Cutting stilbene into fragments: lower bounds in the extended Hubbard model

The molecule is C₁₄H₁₂, with the SMILES C(=Cc1ccccc1)c1ccccc1. Its 14 carbons, numbered in that order, have one π orbital each, and the 15 bonds are 1–2–…–8, 9–10–11–12–13–14, 1–9, 3–8 and 9–14. The Hamiltonian is H = −Σ tᵢⱼhᵢⱼ + U Σ nᵢ↑nᵢ↓ + V Σ (nᵢ − 1)(nⱼ − 1), where hᵢⱼ = Σσ (c†ᵢσ cⱼσ + h.c.) hops along a bond. The hopping tᵢⱼ is 1.1 on 1–2, 0.9 on 1–9 and 2–3, and 1 on the other bonds, with U = 8 and V = 1.5 on the bonds.

We bound E₀, the lowest energy of this finite lattice model with 14 π electrons, using interacting pieces of at most six atoms.

Bounds are rounded outwards (lower ones down, upper ones up). Gaps and percentages come from the printed numbers.

From above, the best determinant found, which breaks spin symmetry with |n↑ − n↓| up to 0.91, gives −4.418 and a matrix-product state of bond dimension 200 gives E₀ ≤ −5.851, with a hopping energy of −10.9. For a lower bound, put xᵢ = nᵢ − 1 and qᵢ = xᵢ²/2. Since Σxᵢ = 0, the on-site terms equal 8Σqᵢ. If H is cut into pieces, E₀ is at least the sum of their lowest eigenvalues, each taken over all electron numbers N and spins S (Anderson's bound).

Start with the hexagons with linking pieces. A linking piece is a bond that those rings miss, with its neighbours if that makes at most six. Each term is shared equally among those of the five pieces that contain it. Like pieces share a row.

piece | how many | N, S | energy ≥
−(11/30)h₁₂ − 0.45h₂₃ − 0.5(h₃₄ + h₃₈) + (8/3)(q₁ + q₂ + q₃) + 4(q₄ + q₈) + 0.5x₁x₂ + 0.75(x₂x₃ + x₃x₄ + x₃x₈) | 2 | 5, 1/2 | −0.8505
−(11/30)h₁₂ − 0.45(h₁₉ + h₂₃) + (8/3)(q₁ + q₂ + q₃ + q₉) + 0.5x₁x₂ + 0.75(x₁x₉ + x₂x₃) | 1 | 4, 0 | −0.7793
−(1/2)(h₃₄ + h₃₈) − (h₄₅ + h₅₆ + h₆₇ + h₇₈) + (8/3)q₃ + 4(q₄ + q₈) + 8(q₅ + q₆ + q₇) + (3/4)(x₃x₄ + x₃x₈) + (3/2)(x₄x₅ + x₅x₆ + x₆x₇ + x₇x₈) | 2 | 6, 0 | −2.4236

So E₀ ≥ −2×0.8505 − 0.7793 − 2×2.4236 = −7.3275. The pieces' ground states disagree: ⟨h₁₉⟩ is 0.66 in {1, 2, 9, 10, 14} but 1.33 in {1, 2, 3, 9} (the symmetry-averaged trial state has 0.39), and ⟨q₄⟩ is 0.035 in {1, 2, 3, 4, 8} but 0.084 in {3, 4, 5, 6, 7, 8} (the trial state has 0.054). Moving a little of a term to the piece where it contributes the higher energy raises the sum.

The next table tunes the shares, then adds a free-electron piece that spans the whole graph (its minimum is −Σ|one-electron levels|), and then lets overlapping pieces trade terms Sᵢ·Sⱼ, xᵢxⱼ and longer hops that cancel in the sum.

pieces | how many | atoms in each | equal | tuned | free piece | trades | gap/hopping energy | seconds
bonds | 15 | 2 | −17.489 | −17.435 | −14.471 | −14.471 | 79% | 0.4
stars (an atom and its neighbours) | 14 | 3–4 | −9.508 | −7.294 | −7.294 | −7.216 | 13% | 1.6
connected triples | 18 | 3 | −10.229 | −7.980 | −7.980 | −7.979 | 20% | 1.3
hexagons with linking pieces | 5 | 4–6 | −7.328 | −6.223 | −6.223 | −6.152 | 2.8% | 10
connected sets of four | 23 | 4 | −9.551 | −6.795 | −6.795 | −6.655 | 7.4% | 5.1
bonds with all their neighbours | 15 | 4–5 | −8.984 | −6.657 | −6.657 | −6.538 | 6.3% | 3.5

For the hexagons with linking pieces, the three steps remove 75%, 0% and 5% of the equal shares' gap.

Here is a whole certificate on the hexagons with linking pieces, with the shares from the column “trades” rounded. One piece is left with no terms. Copies are images under the symmetries of H. A piece's slack is its mean in the symmetry-averaged trial state less its bound.

piece | copies | N, S | energy ≥ | slack
−0.46h₁₂ − 0.84h₂₃ − 0.51(h₃₄ + h₃₈) + 0.56q₁ + 6.58q₂ + 8.18q₃ + 0.54(q₄ + q₈) + 0.88x₁x₂ + 0.24x₁x₃ + 1.59x₂x₃ + 0.96(x₃x₄ + x₃x₈) − 0.61x₄x₈ + 0.06S₁·S₂ + 0.03S₂·S₃ + 0.23(S₃·S₄ + S₃·S₈) + 0.42S₄·S₈ | 2 | 5, 1/2 | −1.073 | 0.111
−0.18h₁₂ − 0.06(h₁₉ + h₂₃) + 0.86(q₁ + q₂) + 0.04(q₃ + q₉) − 0.26x₁x₂ − 0.24(x₁x₃ + x₂x₉) − 0.09(x₁x₉ + x₂x₃) − 0.12S₁·S₂ − 0.03(S₁·S₉ + S₂·S₃) | 1 | 1, 1/2 or 7, 1/2 | −0.051 | 0.016
−0.49(h₃₄ + h₃₈) − (h₄₅ + h₅₆ + h₆₇ + h₇₈) − 0.22q₃ + 7.46(q₄ + q₈) + 8(q₅ + q₆ + q₇) + 0.54(x₃x₄ + x₃x₈) + 1.5(x₄x₅ + x₅x₆ + x₆x₇ + x₇x₈) + 0.61x₄x₈ − 0.23(S₃·S₄ + S₃·S₈) − 0.42S₄·S₈ | 2 | 5, 1/2 or 7, 1/2 | −1.984 | 0.038

So E₀ ≥ −2×1.073 − 0.051 − 2×1.984 = −6.165. The slacks of all copies add up to 0.314, which is this certificate's gap, and 71% of that lies in the piece on {1, 2, 3, 4, 8} and its image. The best entry in the table of all the cuts gives −6.152 ≤ E₀ ≤ −5.851.